Bottom of the lowest band, from local energies, in a rectangular lattice with plane group p2mg

A particle in the infinite continuum has H = −∇² + V, where

V = −0.3 C₁ + 0.3 C₂
C₁ = cos y
C₂ = sin x sin y

The coordinates are the phases bᵢ·r of the cell's reciprocal basis, so ∇² = ∂x² + 0.75∂y², with energies in units of ħ²b₁²/2m. Reciprocal vectors G = (h, j) have integer entries, and |G|² = h² + 0.75j². Bound the least energy E₀, which is measured from V's mean.

Bounds are rounded outwards (lower ones down, upper ones up). Percentages come from the printed numbers.

Term by term V ≥ −(0.3×1 + 0.3×1) = −0.6, and subdividing the cell proves V ≥ v = −0.425. To improve on E₀ ≥ −0.425, write H = (∇ + ∇S)†·(∇ + ∇S) + ε, with S real and periodic. Here ε = V + ∇²S − |∇S|² is the local energy of exp(−S). The first term is nonnegative and annihilates exp(−S), so min ε ≤ E₀ ≤ max ε (Barta).

Build S from C₁ and C₂. Each symmetrized wave C below has −∇²C = tC, so its coefficient in ∇Cᵢ·∇Cⱼ is that in CᵢCⱼ times (tᵢ + tⱼ − t)/2.

wave | t | size at most
C₁ | 0.75 | 1
C₂ | 1.75 | 1
C₃ = cos 2y | 3 | 1
C₄ = cos 2x | 4 | 1
C₅ = sin x sin 2y | 4 | 1
C₆ = cos 2x cos 2y | 7 | 1

C₁² = 1/2 + (1/2) C₃, so |∇C₁|² = 3/8 − (3/8) C₃
C₁C₂ = (1/2) C₅, so ∇C₁·∇C₂ = −(3/8) C₅
C₂² = 1/4 − (1/4) C₃ − (1/4) C₄ + (1/4) C₆, so |∇C₂|² = 7/16 − (1/16) C₃ + (1/16) C₄ − (7/16) C₆

For S = s₁C₁ + s₂C₂, ε has mean −0.375 s₁² − 0.4375 s₂², and its terms include C₁ times −0.3 − 0.75 s₁ and C₂ times 0.3 − 1.75 s₂.

The coefficients −0.4 and 6/35 would make ∇²S cancel V. Tuned for a term-by-term estimate, S = −0.4 C₁ + 0.17 C₂ gives
ε = −0.07264375 + 0.0025 C₂ + 0.06180625 C₃ − 0.00180625 C₄ − 0.051 C₅ + 0.01264375 C₆.
The waves add up to at most 0.12976 in size, so E₀ ≥ −0.2025.

Tuned for the true minimum, S = −0.3 C₁ + 0.15 C₂ gives
ε = −0.04359375 − 0.075 C₁ + 0.0375 C₂ + 0.03515625 C₃ − 0.00140625 C₄ − 0.03375 C₅ + 0.00984375 C₆.
At (π/2, 3π/2), ε ≈ −0.1050, and subdivision proves −0.1082 ≤ ε ≤ 0.084 everywhere.

Since min ε is concave in S, it can be maximized numerically, and then proved by subdivision. The listed waves join S in order of their terms' sizes in the last ε above. The shortfall is measured from the upper end of −0.06810150 ≤ E₀ ≤ −0.06810149, which Ritz's method and a Schur complement give in 501 fully symmetric functions (the ground state is positive, so it has that symmetry).

waves in S | rounded coefficients of C₁, C₂ | E₀ ≥ | relative shortfall | time
C₁ and C₂ | −0.30, 0.15 | −0.1073 | 58% | 16 ms
+ C₃, C₅ | −0.36, 0.16 | −0.0856 | 26% | 39 ms
+ C₄, C₆ | −0.36, 0.17 | −0.0762 | 12% | 37 ms
+ 6 more from the previous row's ε | −0.38, 0.17 | −0.0694 | 1.9% | 0.1 s
+ 12 more from the previous row's ε | −0.38, 0.17 | −0.068125 | 0.035% | 0.2 s
+ 24 more from the previous row's ε | −0.38, 0.17 | −0.06810171 | 0.00032% | 0.6 s

Add one wave to C₁ and C₂ and optimize again. C₃ with a rounded coefficient of 0.0070 gives E₀ ≥ −0.1006 (removing 17% of the shortfall) and C₆ with 0.00040 gives −0.1063 (2.6%). C₄ and C₅ each remove little or nothing.

Second-order perturbation theory gives −0.3²×(1/2)/0.75 − 0.3²×(1/4)/1.75 ≈ −0.07286, which is provably too low, by about 7.0% of |E₀|.